The Hartree–Fock weight in H₂BCH₂⁻, from energy moments

H₂BCH₂⁻ has the twofold axis z pointing from B to C, and its two ends twisted by τ from the planar (yz) form. It has B–H = 1.24 Å, B–C = 1.46 Å, C–H′ = 1.11 Å, ∠HBC = 122°, ∠H′CB = 124° and τ = 0°. Ĥ is the Coulomb Hamiltonian of 8 electrons (8 more are frozen) in 9 orbitals: 1b₂² 5a₁² 2b₂² 1b₁² of Hartree–Fock (RHF) in aug-cc-pVDZ, and the lowest 5 of the 6 virtual combinations closest to the STO-3G space. Its rounded integrals define a finite-basis problem, not the continuum one. Energies are in mEh, with totals counted from E(RHF) = −64.841 Eh. The Fock levels are 1b₂ −330, 5a₁ −257 (36% on C), 2b₂ −211 (53% on H), 1b₁ −70 (67% on C), 2b₁ 557 (68% on B), 3b₂ 785 (29% on H′), 6a₁ 849, 7a₁ 864 (35% on B) and 4b₂ 1061 (35% on B). Percentages are uncertified weights of orbitals on sets of like atoms and, below, of vectors in excitations i → a of the RHF determinant (only the largest are listed).

ψ is the lowest of 1408 ¹A₁ states (in C₂v), with energy E₀. Bound w = |⟨Φ|ψ⟩|², for the RHF determinant Φ, from its Lanczos coefficients a_k (diagonal) and b_k, which encode its energy moments, and a sharp floor under the second level. Bounds are rounded outwards. Widths are taken from the printed bounds; other table entries, intermediate steps and diagnostics use unrounded values.

As exceptions, (V/D)², the share of the variance and the share of the slack come from the printed numbers.

The second ¹A₁ level (91% 1b₁ → 2b₁), rounded down, is β = 366. A verified Cholesky factorization of Ĥ − β plus a rank-one term proves that only ψ lies below it (this step needs the whole matrix, and is not timed below). So w is Φ's whole weight below 366. These are the heaviest excitations in ψ, each with the norm V and mean energy D of its part of ĤΦ, and the first-order weight (V/D)² (all uncertified):
excitation | coupling V | energy D | (V/D)² | weight in ψ
1b₁² → 2b₁² | 94 | 772 | 0.015 | 0.014
1b₂ 2b₂ → 3b₂ 4b₂ | 80 | 1949 | 0.0017 | 0.0020
1b₂² → 3b₂² | 64 | 1672 | 0.0015 | 0.0015
1b₂ 1b₁ → 2b₁ 4b₂ | 67 | 1596 | 0.0018 | 0.0014
1b₂ 5a₁ → 3b₂ 7a₁ | 56 | 1672 | 0.0011 | 0.0014

Their V² make up 44% of the variance, b₁² = 247.36². With a₁ = 0, Cantelli's inequality gives w ≥ 366²/(366² + 247.36²) ≈ 0.686. Next, a₂ = 1556.96, so the Ritz values are 778.48 ∓ √(778.48² + 247.36²) = −38.35 and 1595.31. As E₀ is below the first, averaging (Ĥ − 1595.31)² in Φ gives w ≤ (247.36² + 1595.31²)/1633.66² ≈ 0.977 (Gauss). For the other side, the pivots of the Lanczos matrix minus β start from d₁ = −366, with d₂ = 1556.96 − 366 + 247.36²/366 = 1358.1. Closing the chain with a* = β + b₂²/d₂ = 366 + 497.08²/1358.1 = 547.9 makes β an eigenvalue, with the levels −51.2, 366 and 1790.1 (Gauss–Radau) and the lowest eigenvector (1, −0.2069, 0.1716). No spectrum with these moments has less weight below β (Chebyshev–Markov–Stieltjes), so w ≥ 1/(1 + 0.2069² + 0.1716²) ≈ 0.932.

Repeating this for 9 steps (20 ms to find a_k and b_k), the lowest levels also enclose E₀ (Lehmann, Ritz). The last column uses the uncertified w = 0.96592:
k | a_k | b_k | d_k | a* | E₀ ≥ | E₀ ≤ | w ≥ | w ≤ | width/(1 − w)
1 | 0 | 247 | −366 | 199 | −167.2 | 0 | 0.686 | 1 | 9.2
2 | 1557 | 497 | 1358 | 548 | −51.2 | −38.3 | 0.932 | 0.977 | 1.3
3 | 1974 | 1076 | 1426 | 1178 | −44.7 | −41.4 | 0.956 | 0.972 | 0.47
4 | 2448 | 1070 | 1269 | 1268 | −43.38 | −42.48 | 0.9628 | 0.9680 | 0.15
5 | 3040 | 1432 | 1772 | 1523 | −43.03 | −42.73 | 0.9649 | 0.9669 | 0.059
6 | 3471 | 1730 | 1948 | 1903 | −42.93 | −42.81 | 0.96564 | 0.96647 | 0.024
7 | 3836 | 2112 | 1934 | 2674 | −42.895 | −42.847 | 0.96585 | 0.96626 | 0.012
8 | 3846 | 1765 | 1173 | 3021 | −42.889 | −42.870 | 0.96590 | 0.96609 | 0.0056
9 | 3957 | 1636 | 936 | 3228 | −42.8873 | −42.8819 | 0.965912 | 0.965971 | 0.0017

At k = 3, 62% of the slack is in the lower bound, whose spectrum puts 0.021 at 366. The true second level has 0.0030, and the heaviest excited levels have 0.0030 at 366 (91% 1b₁ → 2b₁), 0.0093 at 750 (69% 1b₁² → 2b₁²) and 0.0016 at 1460 (22% 5a₁ 2b₂ → 3b₂ 6a₁), uncertified. Lowering β to 162 or 39 would leave w ≥ 0.926 or 0.768. Knowing E₀ = −42.89 would give Eckart's w ≥ 366/408.89 ≈ 0.895, and Gordon's w ≤ 1/(1 + (42.89/247.36)²) ≈ 0.971, and then [0.9604, 0.9674] at k = 2, [0.9645, 0.9664] at k = 3 and [0.96559, 0.96612] at k = 4.